Extending a lower bound as orbitals are added: 8 electrons in 7 orbitals of [CH₃CH₂···H···H]⁻ with H1 2.38 Å from C2 and 0.78 Å from H9

The reacting complex [CH₃CH₂···H···H]⁻, with H1 2.38 Å from C2 and 0.78 Å from H9, in a straight line. Bond lengths in Å: C2–H4, C2–H5 1.09. We keep 8 electrons in 7 localized RHF/6-31G* orbitals, and freeze the other 12. Filled in the mean field: 1 = σ(C2–H4), 2 = σ(C2–H5), 3 = σ(H1–H9), 4 = sp(C2). Empty: 5 = σ*(H1–H9), 6 = σ*(C2–H4), 7 = σ*(C2–H5).

Let a_p and b_p remove an up and a down electron from orbital p, and E_pq = a_p†a_q + b_p†b_q. Then H = Σ h_pq E_pq + ½ Σ (pq|rs) (E_pq E_rs − δ_qr E_ps) is defined by these rounded integrals, with h_pq = h_qp and (pq|rs) = (qp|rs) = (rs|pq). Any others are set to zero. That can drop small repulsion integrals, apart from their mean field, which we add to h. With that and the rounding, this H is only a model of the active space. Energies are in millihartree.
h11 = −2920, h22 = −2920, h33 = −2109, h44 = −2631, h55 = −1564, h66 = −2142, h77 = −2142, h12 = −148, h13 = −4, h14 = −103, h15 = 13, h16 = −347, h17 = −48, h23 = −4, h24 = −103, h25 = 13, h26 = −48, h27 = −347, h34 = −47, h35 = −191, h45 = 195, h46 = −21, h47 = −21, h56 = −6, h57 = −6, h67 = −11
(11|11) = 676, (11|22) = 383, (11|33) = 166, (11|44) = 410, (11|55) = 196, (11|66) = 627, (11|77) = 413, (22|22) = 676, (22|33) = 166, (22|44) = 410, (22|55) = 196, (22|66) = 413, (22|77) = 627, (33|33) = 632, (33|44) = 233, (33|55) = 598, (33|66) = 169, (33|77) = 169, (44|44) = 545, (44|55) = 279, (44|66) = 440, (44|77) = 440, (55|55) = 617, (55|66) = 203, (55|77) = 203, (66|66) = 634, (66|77) = 448, (77|77) = 634
(12|12) = 14, (14|14) = 25, (16|16) = 152, (17|17) = 20, (24|24) = 25, (26|26) = 20, (27|27) = 152, (34|34) = 6, (35|35) = 158, (45|45) = 33, (46|46) = 28, (47|47) = 28, (67|67) = 26
(11|12) = 19, (11|14) = 8, (11|16) = −9, (11|17) = 6, (11|24) = −9, (11|26) = 33, (11|27) = 88, (11|35) = 27, (11|45) = −61, (11|46) = 30, (11|47) = −21, (11|57) = 9, (11|67) = 10, (22|12) = 19, (22|14) = −9, (22|16) = 88, (22|17) = 33, (22|24) = 8, (22|26) = 6, (22|27) = −9, (22|35) = 27, (22|45) = −61, (22|46) = −21, (22|47) = 30, (22|56) = 9, (22|67) = 10, (33|14) = 9, (33|16) = 13, (33|24) = 9, (33|27) = 13, (33|34) = −7, (33|35) = −9, (33|45) = 65, (44|14) = 29, (44|15) = −6, (44|16) = 93, (44|17) = −6, (44|24) = 29, (44|25) = −6, (44|26) = −6, (44|27) = 93, (44|34) = 12, (44|35) = 47, (44|45) = −69, (44|46) = 7, (44|47) = 7, (44|67) = −22, (55|14) = 12, (55|15) = −6, (55|16) = 24, (55|24) = 12, (55|25) = −6, (55|27) = 24, (55|35) = 31, (55|45) = 59, (55|67) = −7, (66|12) = 14, (66|14) = 7, (66|16) = 11, (66|26) = 23, (66|27) = 104, (66|35) = 28, (66|45) = −69, (66|46) = 21, (66|47) = −12, (66|57) = 7, (77|12) = 14, (77|16) = 104, (77|17) = 23, (77|24) = 7, (77|27) = 11, (77|35) = 28, (77|45) = −69, (77|46) = −12, (77|47) = 21, (77|56) = 7
(12|16) = 10, (12|17) = 14, (12|26) = 14, (12|27) = 10, (12|67) = 14, (14|15) = −7, (14|16) = 12, (14|17) = −7, (14|24) = 6, (14|46) = 20, (14|56) = −6, (15|46) = −6, (16|17) = 6, (16|27) = 40, (16|45) = −23, (16|46) = −7, (16|67) = −6, (17|26) = 13, (17|67) = 19, (24|25) = −7, (24|26) = −7, (24|27) = 12, (24|47) = 20, (24|57) = −6, (25|47) = −6, (26|27) = 6, (26|67) = 19, (27|45) = −23, (27|47) = −7, (27|67) = −6, (34|35) = 27, (46|47) = −6, (46|56) = −8, (47|57) = −8

We have numbered the empty orbitals roughly in order of falling occupation, from a preliminary diagonalization of the whole active space. We begin with orbitals 1 to 6, dropping every term of H that has another, and then bring back orbital 7. H, E₀, the operators and the sums over orbitals always refer to the orbitals kept so far.

E₀ is the lowest energy of this finite-basis H for 8 electrons with total spin 0. ⟨H⟩ is linear in the moments γ_pq = ⟨E_pq⟩ and Γ(pq|rs) = ⟨E_pq E_rs⟩ − δ_qr γ_ps, the spin-free one- and two-electron reduced density matrices (RDMs). As H is real, we can take the state to be real, with γ_pq = γ_qp and Γ(pq|rs) = Γ(rs|pq) = Γ(qp|sr). Minimizing ⟨H⟩ over all values of the moments that meet a chosen set of necessary conditions is a semidefinite program, and gives a lower bound (the variational 2-RDM method, or bootstrap).

Our operators are the excitations E_pq, the triplet excitations M_pq = √6 b_p†a_q, the singlet pairs S_pq = b_q a_p + b_p a_q, the triplet pairs T_pq = √6 a_q a_p, the hole pairs S† and T†, and c_p = √2 a_p and c†. The square roots only clear fractions. Averaging a state over all directions of its spin leaves γ and Γ unchanged, so we always do so, for trial states too. Then γ and Γ determine the averages of our operators' products. Normal ordering gives
⟨E_pq†E_rs⟩ = δ_pr γ_qs + Γ(qp|rs)
⟨M_pq†M_rs⟩ = 3δ_pr γ_qs − Γ(qp|rs) − 2Γ(qs|rp)
⟨S_pq†S_rs⟩ = Γ(pr|qs) + Γ(ps|qr)
⟨T_pq†T_rs⟩ = Γ(pr|qs) − Γ(ps|qr)
For holes, add 2δ_pq w_rs + 2δ_rs w_pq − δ_ps w_rq − δ_rq w_ps to each Γ(pq|rs), where w = δ − γ.

The N-representability conditions that we impose are:
- Sum rules, two for the number of electrons and one for the total spin: Σ γ_pp = 8, Σ_r Γ(pq|rr) = 7γ_pq and Σ_r Γ(pr|rq) = −2γ_pq.
- Box bounds: 0 ≤ γ_pp ≤ 2, 0 ≤ Γ(pp|qq) ≤ 4, and any other γ is within ±1 and Γ within ±2.
- ⟨A†A⟩ ≥ 0 for each single operator A above.
- The square O†O has ⟨O†O⟩ ≥ 0 for every real combination O of the operators in a chosen basis, so that their moment matrix ⟨A†B⟩ is positive semidefinite. It has a block for each type of operator, and the constant 1 counts as type E. Complete blocks give the P (S, T), Q (S†, T†) and G (E, M) conditions.

This H is small enough to diagonalize, so we do that first. To make a trial state, we take the main kets of the exact lowest state, and optimize and round their amplitudes. This trial state, which we don't normalize, gives an upper bound. In its kets, pq creates the singlet pair a_p†b_q† + a_q†b_p†, and pp creates a_p†b_p†.
ψ = 500|11 22 33 44⟩ − 54|11 22 44 55⟩ − 43|22 33 44 66⟩ − 9|11 22 33 55⟩ − 9|11 22 33 66⟩ + 7|16 22 33 45⟩ + 5|22 44 55 66⟩ − 4|11 33 44 66⟩ − 4|14 22 33 66⟩ − 3|12 33 44 66⟩ + 3|15 22 33 46⟩ − 2|11 22 34 55⟩ + 2|16 22 33 44⟩ − |16 22 33 55⟩
Its energy is U ≈ −11731.622, and its correlation energy, counted from its first ket, is 33. The orbitals hold 1.98, 2.00, 1.98, 2.00, 0.02 and 0.02 electrons. By the gap we mean U minus the lower bound, and by a gain or loss a rise or fall of the lower bound. We also solve with complete blocks beforehand, and use that bound and E₀ to judge our progress and decide when to stop.

We start with the operators that come nearest to annihilating ψ, those whose ⟨A†A⟩ in ψ is under 0.2 times its average over all states with this number and spin:
Block E: all but the constant, E11, E22, E33, E44, E51, E52, E53, E54, E61, E62, E63 and E64
Block M: all but M51, M52, M53, M54, M61, M62, M63 and M64
Block S: S15, S16, S25, S26, S35, S36, S45, S46, S55, S56, S66
Block S†: all but S55†, S56† and S66†
Block T: all but T12, T13, T14, T23, T24 and T34
Block T†: all but T56†
Block c: c5, c6
Block c†: all but c5† and c6†
The bound is then −12645.

At each step we look for single operators or small groups that would rule out the current minimizer, and shortlist them, mainly by cheap estimates that use ψ. We try each candidate by solving again, and keep the one that raises the bound most per operator. Those that we show or work through are picked afterwards: the winner, and a sample that favours large gains and violations. Choices are made before rounding, and ties or very near ties are broken arbitrarily. Gains, losses and computed bounds follow from the rounded gaps, so a very small gain or loss shows as zero. Moments, matrix entries, weights and other diagnostics are each rounded from unrounded values, so they can disagree in the last digits, or show as zero when small. Numbers are computed in floating point unless they are called proved. Proved bounds are rounded outwards, and the windows between them come from the printed numbers, as do percentages. By the minimizer we mean the optimal moments, taken near their analytic centre if they aren't unique.

In tables, O combines the new operators, and perhaps some already in the basis, so that its square has a negative average at the minimizer.

Steps 1 to 6, showing only what we keep:
step | gap | add | O | ⟨O†O⟩ | in ψ | gain
1 | 913 | S66† | S11† − S14† + S66† | −12 | 3.3 | 423
2 | 490 | S55† | S33† + S44† + S55† | −12 | 3.0 | 364
3 | 126.0 | E61 | E45 − 0.6 E61 | −1.7 | 0.66 | 89.0
4 | 37.0 | S56† | S14† − 0.6 S56† | −1.9 | 0.66 | 25.2
5 | 11.83 | S33 | S55 + 0.1 S33 | −0.057 | 0.0017 | 6.21
6 | 5.62 | E54 | E16 − 0.1 E54 + 0.1 E61 | −0.010 | 0.013 | 2.31

The dual solution is a certificate: it writes ⟨H⟩ as the bound plus nonnegative terms, such as weighted squares. A term's slack is its value in ψ, so the slacks add up to the gap and show where the bound, or ψ, falls short. In a tight certificate, an operator's square can therefore have a large weight only if the operator nearly annihilates ψ. A certificate's split into squares isn't unique, so squares that we quote in different places can come from different splits. If a square averages to −v at the minimizer, forcing it up to zero should raise the bound by about kv²/2, where k is its stiffness. A new operator often gains more than that, since it allows other squares too. One extra solve gives the stiffness of every square: 1/k = gᵀ(∇²Φ)⁻¹g, where g is the gradient of that average with respect to the independent moments, and Φ = −μ Σ log det is the interior-point solver's barrier, summed over the blocks and scalar inequalities, at the central path's point with μ = gap/200.

Step 7. The gap is 3.31. We try 25 candidates, and show 6.
Slack in each block or other part of the certificate, leaving out any that rounds to zero: E 0.64, M 1.16, S 0.50, S† 0.91, T† 0.10.
add | lowest eigenvector of the enlarged matrix | eigenvalue −v | eigenvector's square in ψ | k | kv²/2 | gain
E53 | 0.7 E16 + 0.6 E35 − 0.2 E45 + 0.1 E53 + … | −0.021 | 0.010 | 250 | 0.06 | 0.08
M51 | 0.9 M36 − 0.2 M46 + 0.2 M11 − 0.03 M51 + … | −0.0055 | 0.0063 | 2000 | 0.03 | 0.06
M62 | M26 + 0.1 M24 − 0.09 M45 − 0.011 M62 + … | −0.00054 | 0.00043 | 31000 | <0.01 | 0.03
S11 | S66 − 0.1 S45 + 0.09 S11 + 0.09 S46 + … | −0.025 | 0.0027 | 3200 | 1.0 | 0.82
S44 | 0.9 S55 + 0.3 S66 + 0.1 S33 + 0.05 S44 + … | −0.010 | 0.0073 | 11000 | 0.55 | 0.86
T56† | 0.8 T13† + 0.3 T23† + 0.3 T16† − 0.03 T56† + … | −0.0029 | 0.0079 | 7.3 | <0.01 | 0.01
We keep S44, which takes a singlet pair from sp(C2). The new certificate has S44 in the square of S55 + 0.17 S45 + 0.11 S33 + 0.03 S44 + …, with weight 177, and its cross terms with S44 supply 19 of the coefficient 33 of Γ(45|45) in ⟨H⟩.

Steps 8 and 9, showing only what we keep:
step | gap | add | O | ⟨O†O⟩ | in ψ | gain
8 | 2.449 | S11 | S66 + 0.1 S11 | −0.026 | 0.0031 | 0.966
9 | 1.483 | E64 | E16 − 0.5 E46 + 0.1 E61 − 0.03 E54 − 0.03 E64 | −0.00066 | 0.00089 | 0.120

With 9 operators added, the gap is 1.363. We stop here, and accept this gap against the 0.603 that complete blocks would leave. We try removing each operator in turn, and drop 36 that add little. We keep these, with a gap of 1.440:
Block E: all but the constant, E11, E22, E23, E25, E32, E33, E42, E43, E44, E51, E52, E53, E62 and E63
Block M: all but M13, M15, M23, M32, M33, M36, M51, M52, M53, M54, M61, M62, M63 and M64
Block S: S11, S16, S33, S44, S45, S55, S66
Block S†: all but S23†
Block T†: all but T23†, T24† and T56†

The sum-of-squares certificate for the conditions that we chose, rounded to rational numbers and verified in exact arithmetic, proves E₀ ≥ −11733.063.

With the trial state, we have proved −11733.063 ≤ E₀ ≤ −11731.621, a window of 1.442, or 4.4% of ψ's correlation energy. Our earlier diagonalization gave E₀ ≈ −11731.733, so the lower bound is off by 1.330 and the upper by 0.112.

Now bring back orbital 7, σ*(C2–H5). That can lower E₀, so the last lower bound need not hold.

As before, we first diagonalize H, solve with complete blocks, and make a trial state:
ψ = 500|11 22 33 44⟩ − 54|11 22 44 55⟩ − 43|11 33 44 77⟩ − 43|22 33 44 66⟩ − 9|11 22 33 55⟩ − 9|11 22 33 66⟩ − 9|11 22 33 77⟩ + 7|11 27 33 45⟩ + 7|16 22 33 45⟩ + 5|11 44 55 77⟩ + 5|12 33 44 67⟩ + 5|22 44 55 66⟩ − 4|11 24 33 77⟩ − 4|11 33 44 66⟩ − 4|14 22 33 66⟩ − 4|16 27 33 44⟩ − 4|22 33 44 77⟩ + 4|33 44 66 77⟩ + 3|11 22 33 45⟩ + 3|11 22 33 67⟩ + 3|11 25 33 47⟩ + 3|15 22 33 46⟩ − 2|11 22 34 55⟩ + 2|11 27 33 44⟩ − 2|11 33 44 67⟩ − 2|12 33 44 66⟩ − 2|12 33 44 77⟩ + 2|16 22 33 44⟩ − 2|22 33 44 67⟩
Its energy is U ≈ −11748.341, and its correlation energy, counted from its first ket, is 49. The orbitals hold 1.98, 1.98, 1.98, 2.00, 0.02, 0.02 and 0.02 electrons.

With the basis that we have, the bound is −16291.

No operator in the basis acts on the new orbital yet. So for as long as box bounds account for over 30% of the gap, we try whole classes of operators that do, and keep the class that gains most per operator if it closes at least a fifth of the gap. The gap is 4543.
Terms with most slack, taking at most one from each block: 152(2 + Γ(27|27)) has 278; 117(2 − Γ(22|27)) has 233.
The off-diagonal moments that lower the minimizer's energy most, relative to ψ, are Γ(27|66) = −2 (0.00 in ψ; coefficient 208 in ⟨H⟩, counting every term with this moment), Γ(27|44) = −2 (0.01 in ψ; coefficient 186 in ⟨H⟩) and Γ(11|27) = −2 (0.01 in ψ; coefficient 176 in ⟨H⟩).
add | gain
E17, E27, E37, E47, E57, E67 | 1896
E17, E27, E37, E47, E57, E67, E71, E72, E73, E74, E75, E76, E77 | 3158
E71, E72, E73, E74, E75, E76 | 1673
M17, M27, M37, M47, M57, M67 | 2789
M17, M27, M37, M47, M57, M67, M71, M72, M73, M74, M75, M76, M77 | 4320
M71, M72, M73, M74, M75, M76 | 2731
S17, S27, S37, S47, S57, S67, S77 | 1158
S17†, S27†, S37†, S47†, S57†, S67†, S77† | 2961
T17, T27, T37, T47, T57, T67 | 8
T17†, T27†, T37†, T47†, T57†, T67† | 179
We keep M17, M27, M37, M47, M57 and M67.

The gap is 1754.
Terms with most slack: 149(2 + Γ(27|66)) has 298; 152(2 + Γ(27|27)) has 278; 80(2 + Γ(16|27)) has 156.
Off the diagonal, the energy is lowered most by Γ(27|66) = −2 (0.00 in ψ; coefficient 208 in ⟨H⟩), Γ(27|44) = −2 (0.01 in ψ; coefficient 186 in ⟨H⟩), Γ(11|27) = −1.99 (0.01 in ψ; coefficient 176 in ⟨H⟩) and Γ(27|27) = −2 (−0.17 in ψ; coefficient 152 in ⟨H⟩).
add | gain
E17, E27, E37, E47, E57, E67 | 1015
E17, E27, E37, E47, E57, E67, E71, E72, E73, E74, E75, E76, E77 | 1683
E71, E72, E73, E74, E75, E76 | 905
M71, M72, M73, M74, M75, M76 | 1360
M71, M72, M73, M74, M75, M76, M77 | 1531
S17, S27, S37, S47, S57, S67, S77 | 620
S17†, S27†, S37†, S47†, S57†, S67†, S77† | 1141
T17, T27, T37, T47, T57, T67 | 76
T17†, T27†, T37†, T47†, T57†, T67† | 354
We keep M71, M72, M73, M74, M75 and M76.

The gap is 394.
Off the diagonal, the energy is lowered most by Γ(27|66) = −1.04 (0.00 in ψ; coefficient 208 in ⟨H⟩), Γ(16|77) = −0.89 (0.00 in ψ; coefficient 208 in ⟨H⟩) and Γ(16|27) = −1.61 (−0.05 in ψ; coefficient 80 in ⟨H⟩).
add | gain
E17, E27, E37, E47, E57, E67 | 314
E17, E27, E37, E47, E57, E67, E71, E72, E73, E74, E75, E76, E77 | 359
E71, E72, E73, E74, E75, E76 | 211
M77 | 171
S17, S27, S37, S47, S57, S67, S77 | 181
S17†, S27†, S37†, S47†, S57†, S67†, S77† | 274
T17, T27, T37, T47, T57, T67 | 85
T17†, T27†, T37†, T47†, T57†, T67† | 271
We keep M77, which flips the spin in σ*(C2–H5).

Steps 1 to 5, showing only what we keep:
step | gap | add | O | ⟨O†O⟩ | in ψ | gain
1 | 223.4 | E27 | E27 + 0.7 E61 + 0.6 E16 | −2.1 | 0.79 | 139.9
2 | 83.5 | S77† | S22† + 0.3 S77† | −0.27 | 0.18 | 24.6
3 | 58.9 | S67† | S12† + 0.3 S67† | −0.21 | 0.15 | 12.6
4 | 46.3 | E72 | E27 − 0.4 E35 + 0.4 E66 + 0.2 E72 | −0.055 | 0.037 | 9.4
5 | 36.9 | E11, E33 | E27 − 0.8 E33 + 0.7 E11 | −0.37 | 0.10 | 17.9

Step 6. The gap is 18.96. We try 30 candidates, and show 11.
Slack by part: single operators 0.5, E 2.6, M 10.1, S 0.8, S† 4.4, T† 0.6.
(a) The minimizer has γ77 = 0.034 (0.017 in ψ) and Γ(44|67) = 0.04 (0.00 in ψ; coefficient −44 in ⟨H⟩). For A = T47†, B = T25† and C = T46†,
⟨A†A⟩ = 6 − 3γ44 − 3γ77 + Γ(44|77) − Γ(47|74) = 0.013
⟨A†B⟩ = Γ(24|57) − Γ(27|54) = 0.049, ⟨B†B⟩ = 6 − 3γ22 − 3γ55 + Γ(22|55) − Γ(25|52) = 0.07
⟨A†C⟩ = −3γ67 + Γ(44|67) − Γ(46|74) = 0.029, ⟨B†C⟩ = Γ(24|56) − Γ(26|54) = 0.00, ⟨C†C⟩ = 6 − 3γ44 − 3γ66 + Γ(44|66) − Γ(46|64) = 0.03
So O = A − 0.5B − 0.5C has ⟨O†O⟩ = −0.040, against 0.010 in ψ.
Adding T47† would give the enlarged matrix the lowest eigenvalue −0.043, whose eigenvector's square has stiffness 300, which suggests a gain of 0.28. It gains 0.63.
(b) The minimizer has γ55 = 0.0406 (0.025 in ψ), Γ(33|33) = 1.948 (1.977 in ψ), γ33 = 1.9593, Γ(33|55) = 0.000 and Γ(55|55) = 0.032. For O = E55 + 0.94 E33 − 1.9,
⟨O†O⟩ = [γ55 + Γ(55|55)] + 0.8836[γ33 + Γ(33|33)] + 3.61 + 1.88Γ(33|55) − 3.8γ55 − 3.572γ33 = 0.0726 + 3.4525 + 3.6100 + 0.0000 − 0.1543 − 6.9986 = −0.0178, against 0.0029 in ψ.
Adding the constant would give eigenvalue −0.0086 and stiffness 22000, so we expect 0.81. It gains 3.04.
Gains from other candidates: E37 → 0.25; E44 → 0.66; E53 → 0.10; E77 → 1.78; M23 → 0.14; M61 → 1.92; S22 and S77 → 2.19; T25, T35 and T45 → 0.20; T17† → 0.31.
We keep the constant.

Step 7. The gap is 15.92. We try 30 candidates, and show 7.
Off the diagonal, the energy is lowered most by Γ(11|26) = −0.11 (0.00 in ψ; coefficient 66 in ⟨H⟩), Γ(27|27) = −0.21 (−0.17 in ψ; coefficient 152 in ⟨H⟩), Γ(16|16) = −0.205 (−0.170 in ψ; coefficient 152 in ⟨H⟩) and Γ(17|22) = −0.06 (0.00 in ψ; coefficient 66 in ⟨H⟩).
add | eigenvector | −v | in ψ | k | kv²/2 | gain
E44 | 0.4 E44 − 0.4 E26 − 0.4 E21 − 0.3 E11 + … | −0.011 | 0.010 | 1900 | 0.11 | 2.74
M23 | 0.7 M27 − 0.6 M23 − 0.1 M25 − 0.08 M72 + … | −0.15 | 0.023 | 0.21 | <0.01 | 0.05
M54 | 0.8 M27 − 0.4 M45 − 0.2 M24 + 0.1 M54 + … | −0.052 | 0.070 | 620 | 0.84 | 1.44
M61 | 0.7 M16 − 0.5 M45 + 0.4 M27 − 0.1 M61 + … | −0.059 | 0.055 | 290 | 0.50 | 1.41
M64 | 0.5 M46 + 0.4 M42 − 0.4 M47 − 0.05 M64 + … | −0.011 | 0.016 | 2000 | 0.12 | 0.29
S22, S77 | 0.9 S77 + 0.4 S66 + 0.3 S16 + 0.1 S22 + … | −0.055 | 0.0060 | 880 | 1.3 | 1.83
T17† | 0.7 T17† − 0.6 T13† + 0.2 T15† − 0.2 T34† + … | −0.18 | 0.022 | 0.60 | 0.01 | 0.65
We keep E44, which counts the electrons in sp(C2).

Step 8. The gap is 13.18. We try 30 candidates, and show 8.
Slack by part: single operators 0.2, E 2.2, M 7.1, S 0.4, S† 2.9, T† 0.4.
(a) The minimizer has Γ(22|37) = 0.157 (0.00 in ψ; coefficient 0 in ⟨H⟩), γ33 = 1.972, γ37 = 0.000, γ77 = 0.027, Γ(22|33) = 3.90, Γ(22|77) = 0.01, Γ(23|32) = −1.95, Γ(23|72) = −0.08 and Γ(27|72) = 0.00. For O = M23 + M27,
⟨O†O⟩ = [3γ33 − 2Γ(22|33) − Γ(23|32)] + [3γ77 − 2Γ(22|77) − Γ(27|72)] + 2[3γ37 − 2Γ(22|37) − Γ(23|72)] = 0.07 + 0.06 − 0.47 = −0.34, against 0.095 in ψ.
Adding M23 would give eigenvalue −0.21 and stiffness 0.21, so we expect less than 0.01. It gains 0.03. The new minimizer satisfies this square mainly by moving Γ(22|37) from 0.16 to −0.01.
(b) The minimizer has Γ(17|26) = −0.14 (0.00 in ψ; coefficient 26 in ⟨H⟩). For A = M16, B = M27, C = M72 and D = M61,
⟨A†A⟩ = 3γ66 − 2Γ(11|66) − Γ(16|61) = 0.066
⟨A†B⟩ = −2Γ(12|76) − Γ(16|72) = 0.037, ⟨B†B⟩ = 3γ77 − 2Γ(22|77) − Γ(27|72) = 0.066
⟨A†C⟩ = −Γ(16|27) − 2Γ(17|26) = 0.32, ⟨B†C⟩ = −3Γ(27|27) = 0.61, ⟨C†C⟩ = 3γ22 − 2Γ(22|77) − Γ(27|72) = 5.91
⟨A†D⟩ = −3Γ(16|16) = 0.61, ⟨B†D⟩ = −Γ(16|27) − 2Γ(17|26) = 0.32, ⟨C†D⟩ = −2Γ(12|76) − Γ(16|72) = 0.04, ⟨D†D⟩ = 3γ11 − 2Γ(11|66) − Γ(16|61) = 5.92
So O = A + B − 0.2C − 0.15D has ⟨O†O⟩ = −0.073, against 0.084 in ψ.
Adding M61 would give eigenvalue −0.061 and stiffness 100, so we expect 0.19. It gains 1.89.
Gains from other candidates: E23 → 0.02; E75 → 1.00; M13 → 0.05; M54 → 1.09; S22 and S77 → 0.62; S47† → 0.46.
We keep M61, which moves an electron from σ(C2–H4) to σ*(C2–H4) and flips its spin. To see why M16 and M61 go together, note that M16|22 33 44 66⟩ = −M61|11 22 33 44⟩. These kets have amplitudes −43 and 500 in ψ, so they cancel in M16 − 0.086 M61. Its square averages to 0.0014 in ψ, against 0.045 for M16 alone. The new certificate has M61 in the square of M16 − 0.3 M45 + 0.22 M27 − 0.1 M61 + …, with weight 68, and its cross terms with M61 supply 42 of the coefficient 152 of Γ(16|16) in ⟨H⟩.

Step 9. The gap is 11.29. We try 30 candidates, and show 14.
Terms with most slack: the square of M45 − 0.98 M16 + 0.42 M66 + 0.39 M44 + … with weight 29 has 1.7; the square of E27 + 0.82 E16 − 0.7 E55 + 3.3 + … with weight 165 has 1.0.
(a) The minimizer has Γ(25|47) = 0.15 (0.00 in ψ; coefficient −12 in ⟨H⟩) and Γ(22|44) = 3.941 (3.960 in ψ). For A = S24† and B = S57†,
⟨A†A⟩ = 2 − γ22 − γ44 + Γ(22|44) + Γ(24|42) = 0.005
⟨A†B⟩ = Γ(25|47) + Γ(27|45) = 0.22, ⟨B†B⟩ = 2 − γ55 − γ77 + Γ(55|77) + Γ(57|75) = 1.96
So O = A − 0.1B has ⟨O†O⟩ = −0.019, against 0.013 in ψ.
Adding S57† would give eigenvalue −0.036 and stiffness 110, so we expect 0.07. It gains 1.08.
(b) The minimizer has Γ(33|67) = −0.04 (0.00 in ψ; coefficient 0 in ⟨H⟩) and Γ(44|67) = 0.027 (0.002 in ψ; coefficient −44 in ⟨H⟩). For A = E76, B = E21, C = E33 and D = E44,
⟨A†A⟩ = γ66 + Γ(67|76) = 0.024
⟨A†B⟩ = Γ(12|76) = −0.025, ⟨B†B⟩ = γ11 + Γ(12|21) = 0.01
⟨A†C⟩ = Γ(33|67) = −0.040, ⟨B†C⟩ = Γ(12|33) = −0.001, ⟨C†C⟩ = γ33 + Γ(33|33) = 3.94
⟨A†D⟩ = Γ(44|67) = 0.027, ⟨B†D⟩ = Γ(12|44) = 0.007, ⟨C†D⟩ = Γ(33|44) = 3.931, ⟨D†D⟩ = γ44 + Γ(44|44) = 3.97
So O = A + 0.6B + 0.6C − 0.6D has ⟨O†O⟩ = −0.071, against 0.030 in ψ.
Adding E76 would give eigenvalue −0.040 and stiffness 15, so we expect 0.01. It gains 1.72.
(c) The minimizer has Γ(14|73) = −0.06 (0.00 in ψ; coefficient 0 in ⟨H⟩) and Γ(13|74) = 0.030 (0.000 in ψ; coefficient 0 in ⟨H⟩). For A = T34† and B = T17†,
⟨A†A⟩ = 6 − 3γ33 − 3γ44 + Γ(33|44) − Γ(34|43) = 0.02
⟨A†B⟩ = Γ(13|74) − Γ(14|73) = 0.093, ⟨B†B⟩ = 6 − 3γ11 − 3γ77 + Γ(11|77) − Γ(17|71) = 0.03
So O = A − 0.9B has ⟨O†O⟩ = −0.12, against 0.039 in ψ.
Adding T17† would give eigenvalue −0.11 and stiffness 0.64, so we expect less than 0.01. It gains 0.45.
Gains from other candidates: E37 → 0.55; E52 → 0.19; E75 → 1.12; M13 → 0.03; M54 → 1.19; M62 → 0.37; S27 → 0.17; S17† → 0.40; S47† → 0.42; T25, T35 and T37 → 0.08; T47† → 0.56.
We keep E76, which moves an electron from σ*(C2–H4) to σ*(C2–H5). Since E76 takes an electron from the nearly empty σ*(C2–H4), it nearly annihilates ψ, and its square averages to only 0.018 there. The new certificate has E76 in the square of E21 + 0.73 E76 − 0.69 E27 − 0.22 E44 + …, with weight 59, and its cross terms with E76 supply −19 of the coefficient −44 of Γ(44|67) in ⟨H⟩.

Step 10. The gap is 9.57. We try 29 candidates, and show 7.
Slack by part: single operators 0.2, E 2.8, M 4.3, S 0.2, S† 1.6, T† 0.5.
Off the diagonal, the energy is lowered most by Γ(11|26) = −0.06 (0.00 in ψ; coefficient 66 in ⟨H⟩), Γ(27|27) = −0.193 (−0.170 in ψ; coefficient 152 in ⟨H⟩), Γ(17|22) = −0.05 (0.00 in ψ; coefficient 66 in ⟨H⟩) and Γ(11|45) = 0.046 (0.023 in ψ; coefficient −122 in ⟨H⟩).
add | eigenvector | −v | in ψ | k | kv²/2 | gain
M13 | 0.7 M13 + 0.6 M47 + 0.3 M37 + 0.06 M17 + … | −0.25 | 0.024 | 0.42 | 0.01 | 0.01
M54 | 0.8 M27 − 0.4 M45 − 0.2 M24 + 0.08 M54 + … | −0.033 | 0.033 | 1300 | 0.71 | 1.12
S22, S77 | 0.7 S77 + 0.7 S66 + 0.1 S55 + 0.08 S22 + … | −0.054 | 0.0055 | 440 | 0.64 | 0.74
S57† | 0.9 S24† − 0.3 S12† + 0.3 S22† − 0.1 S57† + … | −0.028 | 0.022 | 140 | 0.05 | 0.98
T16, T27 | 0.7 T27 + 0.7 T16 | −0.0060 | 0.0031 | 650 | 0.01 | 0.01
T17† | 0.7 T34† + 0.7 T17† + 0.2 T15† − 0.08 T13† + … | −0.23 | 0.022 | 0.77 | 0.02 | 0.30
T47† | 0.7 T47† − 0.6 T25† + 0.2 T14† − 0.2 T34† + … | −0.023 | 0.014 | 880 | 0.23 | 0.40
We keep M54, which moves an electron from sp(C2) to σ*(H1–H9) and flips its spin.

Step 11. The gap is 8.45. We try 29 candidates, and show 7.
add | eigenvector | −v | in ψ | k | kv²/2 | gain
E57 | 0.7 E57 + 0.5 E11 − 0.4 E33 + 0.2 E66 + … | −0.056 | 0.014 | 19 | 0.03 | 0.53
E75 | 0.7 E75 + 0.5 E11 − 0.3 E33 + 0.2 E66 + … | −0.057 | 0.017 | 37 | 0.06 | 0.71
S22, S77 | 0.7 S66 + 0.7 S77 + 0.08 S22 + 0.08 S11 + … | −0.056 | 0.0050 | 490 | 0.77 | 0.71
S17† | 0.7 S17† − 0.7 S33† − 0.2 S34† + 0.1 S15† + … | −0.16 | 0.008 | 0.27 | <0.01 | 0.25
S57† | 0.8 S22† − 0.4 S12† + 0.4 S24† − 0.1 S57† + … | −0.040 | 0.039 | 93 | 0.07 | 0.38
T37† | 0.7 T35† − 0.6 T37† − 0.2 T34† − 0.2 T25† + … | −0.040 | 0.026 | 190 | 0.15 | 0.38
T47† | 0.7 T47† − 0.6 T25† − 0.4 T45† + 0.1 T14† + … | −0.020 | 0.011 | 830 | 0.17 | 0.29
We keep E75, which moves an electron from σ*(H1–H9) to σ*(C2–H5). Since E75 takes an electron from the nearly empty σ*(H1–H9), it nearly annihilates ψ, and its square averages to only 0.025 there. The new certificate has E75 in the square of E75 − 0.98 E24 − 0.78 E45 + 0.51 E11 + …, with weight 10, and its cross terms with E75 supply 11 of the coefficient 18 of Γ(11|57) in ⟨H⟩.

Step 12. The gap is 7.74. We try 29 candidates, and show 9.
Terms with most slack: the square of E21 − 0.9 E27 + 0.7 E76 − 2.38 + … with weight 64 has 1.0; the square of M27 − 0.44 M26 + 0.42 M17 − 0.38 M76 + … with weight 32 has 0.8.
add | eigenvector | −v | in ψ | k | kv²/2 | gain
E17 | 0.7 E17 − 0.4 E26 + 0.4 E36 − 0.3 E45 + … | −0.016 | 0.0021 | 38 | <0.01 | 0.29
E47 | 0.7 E47 + 0.3 E33 − 0.3 E11 − 0.3 E66 + … | −0.024 | 0.0032 | 21 | 0.01 | 0.54
E62 | 0.6 E15 + 0.6 E26 + 0.3 E27 + 0.05 E62 + … | −0.0048 | 0.0054 | 1100 | 0.01 | 0.27
M53 | 0.7 M35 − 0.5 M37 + 0.3 M47 − 0.1 M53 + … | −0.083 | 0.040 | 4.1 | 0.01 | 0.03
M64 | 0.7 M46 − 0.4 M47 + 0.3 M37 − 0.04 M64 + … | −0.0072 | 0.010 | 1200 | 0.03 | 0.14
S22, S77 | 0.7 S66 + 0.7 S77 − 0.09 S45 + 0.08 S22 + … | −0.054 | 0.0047 | 520 | 0.76 | 0.73
S56 | 0.7 S66 − 0.5 S56 + 0.5 S55 − 0.1 S16 + … | −0.0026 | 0.0019 | 2700 | 0.01 | 0.02
S67 | 0.8 S66 − 0.5 S67 − 0.2 S45 + 0.09 S55 + … | −0.0026 | 0.0036 | 2800 | 0.01 | 0.02
S47† | 0.7 S47† − 0.5 S33† − 0.3 S25† − 0.2 S16† + … | −0.0069 | 0.0034 | 1300 | 0.03 | 0.10
We keep E47, which moves an electron from σ*(C2–H5) to sp(C2).

Step 13. The gap is 7.20. We try 29 candidates, and show 7.
add | eigenvector | −v | in ψ | k | kv²/2 | gain
E37 | 0.8 E37 − 0.6 E13 + 0.2 E15 + 0.1 E11 + … | −0.057 | 0.011 | 1.6 | <0.01 | 0.09
E53 | 0.7 E35 − 0.5 E47 + 0.4 E16 + 0.1 E53 + … | −0.024 | 0.0082 | 110 | 0.03 | 0.12
M13 | 0.7 M37 + 0.7 M13 − 0.2 M57 − 0.1 M17 + … | −0.14 | 0.023 | 0.25 | <0.01 | 0.01
S22, S77 | 0.7 S66 + 0.7 S77 + 0.08 S22 + 0.08 S11 + … | −0.055 | 0.0047 | 510 | 0.77 | 0.76
S17† | 0.7 S33† − 0.7 S17† − 0.1 S35† + 0.08 S55† + … | −0.10 | 0.007 | 0.23 | <0.01 | 0.03
S47† | 0.6 S47† − 0.4 S35† − 0.3 S25† − 0.3 S11† + … | −0.0054 | 0.0035 | 1100 | 0.02 | 0.05
T27† | 0.7 T27† + 0.6 T16† − 0.1 T15† − 0.1 T25† + … | −0.023 | 0.0025 | 0.76 | <0.01 | 0.28
We keep S22 and S77. Note that S77|11 33 44 77⟩ = S22|11 22 33 44⟩. These kets have amplitudes −43 and 500 in ψ, so they cancel in S77 + 0.086 S22. Its square averages to 0.0022 in ψ, against 0.031 for S77 alone. The new certificate has S22 in the square of S77 + 0.78 S66 + 0.51 S16 + 0.11 S22 + …, with weight 17, and its cross terms with S22 supply 5.9 of the coefficient 20 of Γ(26|26) in ⟨H⟩.

With 28 operators added, the gap is 6.44. We stop here to keep the program small. We try removing each operator in turn, and drop 17 that add little. We keep these, with a gap of 6.82:
Block E: all but E13, E17, E22, E23, E25, E31, E32, E34, E36, E37, E42, E43, E51, E52, E53, E57, E62, E63, E67, E71, E73, E74 and E77
Block M: all but M13, M15, M23, M31, M32, M33, M36, M51, M52, M53, M56, M62, M63, M64, M65 and M73
Block S: S11, S16, S22, S33, S44, S55, S66, S77
Block S†: all but S15†, S17†, S23†, S24†, S26†, S27†, S34†, S36†, S37†, S47† and S57†
Block T†: T13†, T15†, T16†, T25†, T26†, T34†, T35†, T45†, T46†

The sum-of-squares certificate for the conditions that we chose, rounded to rational numbers and verified in exact arithmetic, proves E₀ ≥ −11755.17. These are some of its main squares:
weight | operator | slack
369 | E16 − 0.2 E33 − 0.2 E11 + 0.91 + … | 0.3
333 | E27 + 0.2 E66 + 0.13 E11 − 0.43 + … | 0.4
244 | E55 + 0.98 E33 + 0.54 E44 − 3.77 + … | 0.3
242 | S33† + 0.11 S55† + 0.06 S45† + … | 0.04
111 | S55 + 0.11 S33 + 0.03 S44 + … | 0.1
The sum E11 + E66 counts the electrons in σ(C2–H4) and σ*(C2–H4) together, and that number fluctuates much less than its parts: its variance is 0.0021 in ψ, against 0.033 for E66 alone.

With the trial state, we have proved −11755.17 ≤ E₀ ≤ −11748.34, a window of 6.83, or 14% of ψ's correlation energy. Our earlier diagonalization gave E₀ ≈ −11748.71, so the lower bound is off by 6.46 and the upper by 0.37.

Here is a summary, with the gaps that complete blocks would leave, alone and with the T1 and T2 conditions (⟨O†O + OO†⟩ ≥ 0 for every cubic O):
orbitals | operators kept | gap | with P, Q and G | with T1 and T2 too
6 | 83 | 1.440 | 0.603 | 0.112
7 | 94 | 6.82 | 2.893 | 0.384